Charge transfer with four strictly correlated electrons on 10 sites of a square lattice

A finite lattice model has four electrons, at most one per site. The sites are A (0,0), B (1,0), C (2,0), D (0,1), E (1,1), F (2,1), G (3,1), H (2,2), J (3,2), K (2,3):

  A B C
  D E F G
      H J
      K

The Coulomb pair energy 60/r is rounded to w = 60, 42, 30, 27, 21, 20, 19, 17 at squared distances r² = 1, 2, 4, 5, 8, 9, 10, 13. For 0 ≤ x ≤ 0.6 the mean occupations are ρ = A 0.15 + x, B 0.25, C 0.4, D 0.2, E 0.2 + x, F 0.6 − x, G 1 − x, H 0.4, J 0.6 − x, K 0.2 + x. A plan is a mixture of configurations (lists of occupied sites) with these means, and V(x) is the least mean repulsion of any plan.

The pair energies are
   B  C  D  E  F  G  H  J  K
A 60 30 60 42 27 19 21 17 17
B    60 42 60 42 27 27 21 19
C       27 42 60 42 30 27 20
D          60 30 20 27 19 21
E             60 30 42 27 27
F                60 60 42 30
G                   42 60 27
H                      60 60
J                         42

Lower bounds. For a potential u on the sites, let c be the least of repulsion minus summed u over the 210 configurations. Averaging over a plan gives V(x) ≥ c + Σ u_i ρ_i(x), a line of slope u_A + u_E + u_K − u_F − u_G − u_J. Each u below is optimal at the stated x, and a configuration that attains c is in brackets.
1. At x = 0, u = (0, 27, 51, 6, 46, 94, 88, 79, 79, 32) has c = 225 − 261 = −36 (AFGJ) and Σuρ = 267.35 − 183x, so V ≥ 231.35 − 183x.
2. At x = 0.6, u = (0, 28, 17, 7, 41, 29, 1, 41, 7, 12) has c = 207 − 99 = 108 (ACEH) and Σuρ = 64.8 + 16x, so V ≥ 172.8 + 16x.
3. Lines 1 and 2 cross at x ≈ 0.29, where u = (0, 21, 26, 4, 38, 56, 42, 38, 37, 4) has c = 184 − 106 = 78 (ACGH) and Σuρ = 137.85 − 93x, so V ≥ 215.85 − 93x.
4. Lines 1 and 3 cross at x ≈ 0.17, where u = (0, 25, 33, 6, 46, 76, 72, 63, 63, 18) has c = 195 − 181 = 14 (AEGJ) and Σuρ = 214.05 − 147x, so V ≥ 228.05 − 147x.
5. Lines 2 and 3 cross at x ≈ 0.39, where u = (0, 27, 26, 0, 38, 48, 15, 34, 12, 0) has c = 207 − 98 = 109 (ACEH) and Σuρ = 89.35 − 37x, so V ≥ 198.35 − 37x.
6. Lines 1 and 4 cross at x ≈ 0.09, where u = (0, 25, 49, 6, 46, 92, 88, 79, 79, 34) has c = 225 − 259 = −34 (AFGJ) and Σuρ = 265.25 − 179x, so V ≥ 231.25 − 179x.
7. Lines 3 and 4 cross at x ≈ 0.23, where u = (0, 25, 32, 4, 44, 68, 52, 44, 43, 4) has c = 184 − 128 = 56 (ACGH) and Σuρ = 165.65 − 115x, so V ≥ 221.65 − 115x.
8. Lines 3 and 5 cross at x ≈ 0.31, where u = (0, 21, 26, 4, 38, 54, 20, 38, 17, 4) has c = 184 − 84 = 100 (ACFK) and Σuρ = 102.65 − 49x, so V ≥ 202.65 − 49x.
9. Lines 2 and 5 cross at x ≈ 0.48, where u = (1, 29, 27, 0, 38, 47, 15, 42, 12, 9) has c = 207 − 108 = 99 (ACEH) and Σuρ = 94.8 − 26x, so V ≥ 193.8 − 26x.
10. Lines 3 and 7 cross at x ≈ 0.26, where u = (0, 21, 30, 4, 42, 64, 46, 42, 41, 4) has c = 184 − 118 = 66 (ACGH) and Σuρ = 153.05 − 105x, so V ≥ 219.05 − 105x.
11. Lines 5 and 8 cross at x ≈ 0.36, where u = (0, 23, 26, 4, 38, 52, 19, 38, 16, 4) has c = 184 − 83 = 101 (ACGH) and Σuρ = 100.35 − 45x, so V ≥ 201.35 − 45x.
12. Lines 5 and 9 cross at x ≈ 0.41, where u = (0, 27, 26, 0, 38, 48, 15, 43, 12, 9) has c = 207 − 107 = 100 (ACEH) and Σuρ = 94.75 − 28x, so V ≥ 194.75 − 28x.
13. Lines 7 and 10 cross at x = 0.26, where u = (0, 23, 32, 4, 44, 68, 50, 44, 43, 4) has c = 184 − 126 = 58 (ACGH) and Σuρ = 163.15 − 113x, so V ≥ 221.15 − 113x.
14. Lines 8 and 11 cross at x ≈ 0.33, where u = (0, 22, 26, 4, 38, 53, 19, 38, 16, 4) has c = 184 − 83 = 101 (ACFK) and Σuρ = 100.7 − 46x, so V ≥ 201.7 − 46x.

Upper bounds. At both ends, and wherever the highest line changes, a plan attains it:
x = 0: 0.2 BFGK + 0.2 CEGH + 0.2 CGHJ + 0.2 DFGJ + 0.15 AFGJ + 0.05 BFGJ costs 0.2·205 + 0.2·228 + 0.2·261 + 0.2·231 + 0.15·225 + 0.05·252 = 231.35.
Lines 1 and 6, x = 0.1/4 = 0.025: 0.2 BFGK + 0.2 CEGH + 0.175 AFGJ + 0.175 DFGJ + 0.15 CGHJ + 0.025 BFJK + 0.025 BGHJ + 0.025 CDGH + 0.025 CEGJ costs 0.2·205 + 0.2·228 + 0.175·225 + 0.175·231 + 0.15·261 + 0.025·196 + 0.025·237 + 0.025·188 + 0.025·228 = 226.775.
Lines 6 and 4, x = 3.2/32 = 0.1: 0.2 CEGH + 0.15 AFGK + 0.1 AFGJ + 0.1 BFJK + 0.1 BGHJ + 0.1 CDGH + 0.1 CEGJ + 0.1 DFGJ + 0.05 BFGK costs 0.2·228 + 0.15·180 + 0.1·225 + 0.1·196 + 0.1·237 + 0.1·188 + 0.1·228 + 0.1·231 + 0.05·205 = 213.35.
Lines 4 and 7, x = 6.4/32 = 0.2: 0.2 AEGJ + 0.2 BFJK + 0.2 CDGH + 0.2 CEGH + 0.15 AFGK + 0.05 BFGK costs 0.2·195 + 0.2·196 + 0.2·188 + 0.2·228 + 0.15·180 + 0.05·205 = 198.65.
Lines 7 and 13, x = 0.5/2 = 0.25: 0.2 BFJK + 0.15 AEGH + 0.15 CDGH + 0.15 CEGK + 0.1 AEGJ + 0.1 AFGK + 0.05 ACGH + 0.05 BDFJ + 0.05 CEGH costs 0.2·196 + 0.15·196 + 0.15·188 + 0.15·188 + 0.1·195 + 0.1·180 + 0.05·184 + 0.05·196 + 0.05·228 = 192.9.
Lines 13 and 10, x = 2.1/8 = 0.2625: 0.2 AEGH + 0.2 BFJK + 0.1875 CEGK + 0.1375 CDGH + 0.075 AEGJ + 0.075 AFGK + 0.0625 ACGH + 0.05 BDFJ + 0.0125 CDFJ costs 0.2·196 + 0.2·196 + 0.1875·188 + 0.1375·188 + 0.075·195 + 0.075·180 + 0.0625·184 + 0.05·196 + 0.0125·205 = 191.4875.
Lines 10 and 3, x = 3.2/12 = 4/15: 0.2 AEGH + 0.2 CEGK + 11/60 BFJK + 2/15 CDGH + 1/15 ACGH + 1/15 AEGJ + 1/15 AFGK + 1/15 BDFJ + 1/60 AFJK costs 0.2·196 + 0.2·188 + (11/60)·196 + (2/15)·188 + (1/15)·184 + (1/15)·195 + (1/15)·180 + (1/15)·196 + (1/60)·175 = 191.05.
Lines 3 and 8, x = 13.2/44 = 0.3: 0.2 AEGH + 0.2 CEGK + 0.15 BFJK + 0.1 ACGH + 0.1 AEGK + 0.1 BDFJ + 0.1 CDGH + 0.05 AFJK costs 0.2·196 + 0.2·188 + 0.15·196 + 0.1·184 + 0.1·162 + 0.1·196 + 0.1·188 + 0.05·175 = 187.95.
Lines 8 and 14, x = 0.95/3 = 19/60: 0.2 AEGH + 1/6 BFJK + 0.15 AEGK + 2/15 CEGK + 7/60 CDGH + 1/12 ACGH + 1/12 BDFJ + 1/30 ACFK + 1/30 CEJK costs 0.2·196 + (1/6)·196 + 0.15·162 + (2/15)·188 + (7/60)·188 + (1/12)·184 + (1/12)·196 + (1/30)·184 + (1/30)·185 = 2807/15.
Lines 14 and 11, x = 0.35: 0.2 AEGH + 0.15 ACGH + 0.15 AEGK + 0.1 BDFK + 0.1 BFJK + 0.1 CEGK + 0.1 CEJK + 0.05 BDFJ + 0.05 CDGH costs 0.2·196 + 0.15·184 + 0.15·162 + 0.1·184 + 0.1·196 + 0.1·188 + 0.1·185 + 0.05·196 + 0.05·188 = 185.6.
Lines 11 and 5, x = 3/8 = 0.375: 0.2 AEGH + 0.175 ACGH + 0.15 AEGK + 0.15 BDFK + 0.15 CEJK + 0.075 CEGK + 0.05 BFJK + 0.025 BDFJ + 0.025 BDGH costs 0.2·196 + 0.175·184 + 0.15·162 + 0.15·184 + 0.15·185 + 0.075·188 + 0.05·196 + 0.025·196 + 0.025·185 = 184.475.
Lines 5 and 12, x = 3.6/9 = 0.4: 0.2 AEGK + 0.15 ACGH + 0.15 AEGH + 0.15 BDFK + 0.15 CEJK + 0.05 ACEH + 0.05 BDGH + 0.05 BFJK + 0.05 CEGK costs 0.2·162 + 0.15·184 + 0.15·196 + 0.15·184 + 0.15·185 + 0.05·207 + 0.05·185 + 0.05·196 + 0.05·188 = 183.55.
Lines 12 and 9, x = 0.95/2 = 0.475: 0.35 AEGK + 0.2 ACEH + 0.125 BDGH + 0.075 ACHK + 0.075 BDFK + 0.075 CEJK + 0.05 BFJK + 0.05 CEGK costs 0.35·162 + 0.2·207 + 0.125·185 + 0.075·178 + 0.075·184 + 0.075·185 + 0.05·196 + 0.05·188 = 181.45.
Lines 9 and 2, x = 21/42 = 0.5: 0.35 AEGK + 0.2 ACEH + 0.1 ACHK + 0.1 BDFK + 0.1 BDGH + 0.1 CEJK + 0.05 BEGK costs 0.35·162 + 0.2·207 + 0.1·178 + 0.1·184 + 0.1·185 + 0.1·185 + 0.05·190 = 180.8.
x = 0.6: 0.35 AEGK + 0.2 ACEH + 0.2 ACEK + 0.2 BDHK + 0.05 BEGK costs 0.35·162 + 0.2·207 + 0.2·178 + 0.2·196 + 0.05·190 = 182.4.
Mixing neighbouring plans attains it in between, so V is exact throughout. Its greatest sag below its end-to-end chord is 18.93, and relative to that the largest gap was 58% with 2 lines, 24% with 3 or 4, 4.4% with 5 or 6, 4.0% with 7 or 8, 0.70% with 9 or 10, 0.65% with 11 and 0.13% with 12 or 13.

At a kink two potentials are optimal, so their difference stops a combination of counts n from fluctuating:
x | slope | in every optimal plan
0.025 | −183 → −179 | n(K) − n(BCF) = −1
0.1 | −179 → −147 | n(ABDE) = 1
0.2 | −147 → −115 | 20n(AB) + 19n(C) + 18n(DE) + 12n(F) + 6n(K) + n(H) = 38, and also n(ABC) = 1
0.25 | −115 → −113 | n(BG) = 1
0.2625 | −113 → −105 | n(ADK) − n(FG) = 0
4/15 | −105 → −93 | n(ABDK) − n(F) = 1
0.3 | −93 → −49 | 11n(G) + 10n(J) + n(F) = 11, and also n(FG) = 1
19/60 | −49 → −46 | n(B) − n(FGJ) = −1
0.35 | −46 → −45 | n(B) − n(F) = 0
0.375 | −45 → −37 | 2n(B) + n(ACE) = 2
0.4 | −37 → −28 | n(HK) = 1
0.475 | −28 → −26 | 2n(B) + n(AC) − n(FH) = 1
0.5 | −26 → 16 | 8n(D) + 4n(EK) − 4n(J) − 9n(C) − 13n(G) − 17n(F) = −5, and also n(CFG) = 1
For any bias b between −93 and −49, V(x) − bx is least at x = 0.3.